Magnetization curves of an Ising model on the breathing kagome lattice, with J₁, J₂ and J₄

The infinite breathing kagome lattice has sites (0,0), (2,0), (0,2), repeated with periods (5,0) and (0,5), with metric R² = x² + xy + y². Each site has a spin σ = ±1, and H = Σ J σᵢσⱼ, counting each pair once, with couplings labelled by symmetry class.

class | R² | example | pairs per site
1 | 4 | (0,0) to (2,0) | 1
2 | 9 | (−3,0) to (0,0) | 1
4 | 25 | (0,0) to (5,0) | 2

Bound the least energy per site E₀ at each magnetization M from 0 to 1, for (J₁, J₂, J₄) = (8, 2, 1), (−12, 5, −1), (10, −6, −3), (12, −7, 2) and (5, 1, 3).

With spatial averages M = ⟨σ⟩ and C = ⟨σᵢσⱼ⟩, the energy per site is E = J₁C₁ + J₂C₂ + 2J₄C₄. An inequality that holds in every state of a small cluster can be averaged over all the cluster's symmetry images. That makes it a linear constraint on these moments in any configuration, periodic or not. Below, a, b, c, … are the values on a cluster's sites, in order, and brackets give the classes of their pairs. Coexisting domains of two structures attain the chord between their points (M, E). Kanamori's method proves a chord to be E₀ by writing E minus the chord as a sum of nonnegative terms.

For (8, 2, 1), E = 8C₁ + 2C₂ + 2C₄. A search of periodic cells suggests these structures, with moments (M, C₁, C₂, C₄):
I: σ = −1 only where 2x + y ≡ 0, 7, 9 mod 10 (6-site cell); (0, −1/3, −1/3, −1/3); E = −4
II: σ = −1 only where x − y ≡ 0, 7, 8 mod 15 (9-site cell); (1/3, −1/3, −1/3, −1/3); E = −4
III: σ = +1 everywhere; (1, 1, 1, 1); E = 12

On the straight row a (−3,0), b (0,0), c (2,0) [bc in class 1; ab in 2; ac in 4], ⟨(a+b+c)²⟩ = 3 + 2C₁ + 2C₂ + 2C₄ ≥ 1, as the sum is odd, so L₁ = 1 + C₁ + C₂ + C₄ ≥ 0.
On the equilateral triangle a (0,0), b (2,0), c (0,2) [all pairs in class 1], (a+b+c)² ≥ 1 gives L₂ = 1 + 3C₁ ≥ 0.
Chord I–II is exact, as E + 4 = 2L₁ + 2L₂ ≥ 0.
On (0,0), (5,0) [in class 4], L₃ = ⟨(1−a)(1−b)⟩ = 1 − 2M + C₄ ≥ 0.
On (−3,0), (0,0) [in class 2], L₄ = ⟨(1−a)(1−b)⟩ = 1 − 2M + C₂ ≥ 0.
On (0,0), (2,0) [in class 1], L₅ = ⟨(1−a)(1−b)⟩ = 1 − 2M + C₁ ≥ 0.
Chord II–III is exact, as E − (24M − 12) = 2L₃ + 2L₄ + 8L₅ ≥ 0.

So in a field, with energy E − hM, M = 1/3 for 0 < h < 24 and M = 1 for h > 24. A linear program at fixed M also bounds E₀, starting from the range that the one-site moment leaves each term alone (Fréchet's inequalities). The table gives its bound at the M of I and II as larger clusters are admitted, and the worst gap there, relative to the 16/3 by which II beats a random arrangement with the same M, which has E = 4/3.

M | 0 | 1/3 | gap
each term alone (Fréchet) | −12 | −4 | 150%
plus L on ≤ 3 sites | −4 | −4 | 0

For (−12, 5, −1), E = −12C₁ + 5C₂ − 2C₄. The candidates are:
IV: σ = −1 only where y ≡ 0 mod 2 (6-site cell); (0, 1, −1/3, −1/3); E = −13
V: σ = −1 only where x − y ≡ 0, 2, 13 mod 15 (9-site cell); (1/3, 1, −1/3, −1/3); E = −13
III: M = 1, E = −9

On the sites of L₁, (a+b−c)² ≥ 1 gives L₆ = 1 − C₁ + C₂ − C₄ ≥ 0.
On (0,−3), (−3,0), (0,0) [all pairs in class 2], (a+b+c)² ≥ 1 gives L₇ = 1 + 3C₂ ≥ 0.
Chord IV–V is exact, as E + 13 = 2L₆ + L₇ + 10(1 − C₁) ≥ 0.
Chord V–III is exact, as E − (6M − 15) = 3L₄ + 2L₆ + 10(1 − C₁) ≥ 0.
So M = 1/3 for 0 < h < 6 and M = 1 for h > 6. At M = 0 the linear program's bound, with Fréchet's inequalities always kept, drops from −13 to −47/3 without L₆ and −15 without L₇. No other single L matters there.

For (10, −6, −3), E = 10C₁ − 6C₂ − 6C₄. The candidates are:
VI: σ = +1 only where y ≡ 2 mod 5 (3-site cell); (−1/3, −1/3, −1/3, 1); E = −22/3
VII: σ = −1 only where y ≡ 2 mod 5 (3-site cell); (1/3, −1/3, −1/3, 1); E = −22/3
III: M = 1, E = −2

On the sites of L₁, (b+c−a)² ≥ 1 gives L₈ = 1 + C₁ − C₂ − C₄ ≥ 0.
Chord VI–VII is exact, as E + 22/3 = (4/3)L₂ + 6L₈ ≥ 0.
Chord VII–III is exact, as E − (8M − 10) = 4L₅ + 6L₈ ≥ 0.
So M = 1/3 for 0 < h < 8 and M = 1 for h > 8. At M = 1/3 the linear program's bound drops from −22/3 to −46/3 without L₈. No other single L matters there.

For (12, −7, 2), E = 12C₁ − 7C₂ + 4C₄. The candidates are:
VIII: σ = +1 only where x − y ≡ 0 mod 3 (9-site cell); (−1/3, −1/3, 1, −1/3); E = −37/3
IX: σ = −1 only where x − y ≡ 0 mod 3 (9-site cell); (1/3, −1/3, 1, −1/3); E = −37/3
III: M = 1, E = 9

On the sites of L₁, (a−b+c)² ≥ 1 gives L₉ = 1 − C₁ − C₂ + C₄ ≥ 0.
Chord VIII–IX is exact, as E + 37/3 = (16/3)L₂ + 4L₉ + 3(1 − C₂) ≥ 0.
Chord IX–III is exact, as E − (32M − 23) = 4L₃ + 12L₅ + 7(1 − C₂) ≥ 0.
So M = 1/3 for 0 < h < 32 and M = 1 for h > 32.

For (5, 1, 3), E = 5C₁ + C₂ + 6C₄. The candidates are:
X: σ = −1 only at (0,0), (2,0), (0,2), (5,2), (2,5), (5,5), with periods (10,0), (0,10) (12-site cell); (0, 0, 0, −1); E = −6
XI: σ = −1 only at (0,0), (0,2), (5,2), (2,5), (5,5), with periods (10,0), (0,10) (12-site cell); (1/6, −1/3, 1/3, −2/3); E = −16/3
II: M = 1/3, E = −4
III: M = 1, E = 12

On a (0,−3), b (−3,0), c (2,0), d (0,2) [cd in 1; ab in 2; bc, da in 4], one of a = b, b ≠ c, c ≠ d, d ≠ a must fail. Their failure rates obey (1 − C₂)/2 + 2(1 + C₄)/2 + (1 + C₁)/2 ≥ 1, or L₁₀ = 2 + C₁ − C₂ + 2C₄ ≥ 0.
On a (0,0), b (2,0), c (5,0), d (7,0), e (0,2), f (5,2), g (0,5), k (2,5), l (0,7), add these lines, whose means follow the arrows:
  ab + ae + be + cd + cf + df + gk + gl + kl → 9C₁
  bc + eg + fk → 3C₂
  ac + ag + bd + dk + el + fl → 6C₄
Over 2⁹ states the least sum is −6, so L₁₁ = 2 + 3C₁ + C₂ + 2C₄ ≥ 0.
Chord X–XI is exact, as E − (4M − 6) = 2L₃ + (1/2)L₁₀ + (3/2)L₁₁ ≥ 0.
Chord XI–II is exact, as E − (8M − 20/3) = (2/3)L₂ + 4L₃ + L₁₁ ≥ 0.
Chord II–III is exact, as E − (24M − 12) = 6L₃ + L₄ + 5L₅ ≥ 0.
So M = 0 for 0 < h < 4, M = 1/6 for 4 < h < 8, M = 1/3 for 8 < h < 24 and M = 1 for h > 24. At M = 0 the linear program's bound drops from −6 to −56/9 without L₁₁. No other single L matters there.

The searches whose results were kept took 0.2 s, with candidate clusters and inequalities already listed.